Exactly solvable pieces for the spin-1 Heisenberg model on the Shastry–Sutherland lattice, J = (1, −1)

Spins 1 sit on the infinite Shastry–Sutherland lattice (a square lattice with orthogonal diagonal dimers, equivalent to the tiling 3².4.3.4). Its 2D cell has four sites (A1 to A4), and A2(−1,0) is A2 shifted by (−1,0) cells. Each cell's ten bonds form two symmetry classes:
class 1, J₁ = 1: A1–A2, A1–A2(−1,0), A1–A3, A1–A3(0,1), A2–A4, A2–A4(0,1), A3–A4, A3–A4(−1,0) (making a connected net)
class 2, J₂ = −1: A1–A4(−1,1), A2–A3 (making dimers)
H = Σ J Sᵢ·Sⱼ counts each bond once, with ħ = 1. Bound the ground-state energy per site, e.

Decimal bounds are rounded outwards (lower ones down, upper ones up). Gaps and percentages come from the printed numbers.

Let cₖ be the mean of ⟨S·S⟩ over class k. The classes have 2 and 1/2 bonds per site, so e = 2c₁ − (1/2)c₂. An operator inequality on a small piece, averaged over its symmetry copies, constrains c₁ and c₂ in any state. Minimizing e under such constraints gives a lower bound. A piece's sites are numbered as listed, and a sum of spins shares its letter with its quantum number.

Single bonds allow −2 ≤ c₁, c₂ ≤ 1, so e ≥ −9/2, with the optimum c = (−2, 1).

Stars.
(a) On the four-arm star {A1, A2, A3, A2(−1,0), A3(0,1)}, K = S₂+S₃+S₄+S₅ and T = S₁+K give S₁·K = (1/2)T(T+1) − (1/2)K(K+1) − 1, with minimum −5 at (K, T) = (4, 3) (next −4 at (3, 2), then −3 at (2, 1)). Its four bonds of class 1 give 4c₁ ≥ −5, which the last optimum's −8 violates.
By c₂ ≤ 1 and (a), e = (1/2)(−c₂) + (1/2)(4c₁) ≥ −1/2 − 5/2 = −3, now at c = (−5/4, 1).

Simplices gain nothing, as c = (−5/4, 1) still satisfies the one inequality kept for these pieces: 2c₁ + c₂ ≥ −3, from equal weights on the triangle {A1, A2, A3}.

Complete multipartite pieces.
(b) On the square {A1, A4, A2, A3} (opposite corners first), K = S₁+S₂, L = S₃+S₄ and T = K+L give K·L = (1/2)T(T+1) − (1/2)L(L+1) − (1/2)K(K+1), with minimum −6 at (K, L, T) = (2, 2, 0) (next −5 at (2, 2, 1)). Its four bonds of class 1 give 4c₁ ≥ −6, which the last optimum's −5 satisfies.
They gain nothing, as c = (−5/4, 1) still satisfies the one inequality kept for these pieces.

Pieces with weighted inner bonds.
(c) On the 5-site piece {A1, A2(−1,0), A3(0,1), A2, A3}, K = S₄+S₅, L = S₂+S₃+K and T = S₁+L give 2S₁·L + S₄·S₅ = T(T+1) − L(L+1) + (1/2)K(K+1) − 4, with minimum −9 at (K, L, T) = (1, 3, 2) and (2, 4, 3) (next −8 at (0, 2, 1)). Its bonds 1–2, 1–3, 1–4, 1–5 (class 1) and 4–5 (class 2), counted with their weights, give 8c₁ + c₂ ≥ −9, which the last optimum's −9 just meets.
They gain nothing, as c = (−5/4, 1) still satisfies all 44 inequalities kept for these pieces. The others aren't listed here.

Trial states give upper bounds.
Put A2 and A3 down and A1 and A4 up in every cell. Then 8 of 8 and 0 of 2 bonds are antiparallel, so c = (−1, 1) and e ≤ −5/2 = −2.5.
On each antiparallel bond, with i up and j down, now apply exp(−2iθ SˣᵢSʸⱼ), and write s = sin θ, u = cos θ. These gates commute, and a partner of spin S shortens a site's mean spin by u^(2S). Summing 2S over a site's partners gives m = 8. With g = uᵐ⁻¹, a gated bond's ⟨S·S⟩ is multiplied by gᵢgⱼ + s(gᵢ + gⱼ), and any other's by u^(2S) for each partner that its ends don't share:
  c₁ = −u¹⁴ − 2su⁷
  c₂ = u⁸
At s = 0.12, c ≈ (−1.13157, 0.94363) and e ≤ −2.7349.

Each row keeps the pieces above it, except in the last column. Gaps run from the exact fractions above to the −2.7349 of the gated state, relative to its magnitude.
pieces added | inequalities kept for these pieces (the strongest for each left side) | e ≥ | gap | e ≥ from these and single bonds
single bonds | 4 | −4.5000 | 65% | −4.5000
stars | 5 | −3.0000 | 9.7% | −3.0000
simplices | 1 | −3.0000 | 9.7% | −4.5000
complete multipartite pieces | 1 | −3.0000 | 9.7% | −3.5000
pieces with weighted inner bonds | 44 | −3.0000 | 9.7% | −3.0000
The last column also rests on:
  for complete multipartite pieces, e = (1/2)(−c₂) + (1/2)(4c₁) ≥ −1/2 − 3 = −7/2
  for pieces with weighted inner bonds, e = (3/4)(−c₂) + (1/4)(8c₁ + c₂) ≥ −3/4 − 9/4 = −3
Of the inequalities kept in all rows together, 47 aren't printed above, as no bound in the table needs them.

So −3.0000 ≤ e ≤ −2.7349. The gated state leaves slack 0.0564 in c₂ ≤ 1 and 0.4737 in (a). Multiplied by 1/2 and 1/2, that is 11% and 89% of the gap of 0.2651. With e ≤ −2.7349, single bonds and the lettered inequalities force −1.250 ≤ c₁ ≤ −1.117; c₂ ≥ 0.646. Separable pairs have c₁ ≥ −1, so there are entangled bonds in class 1.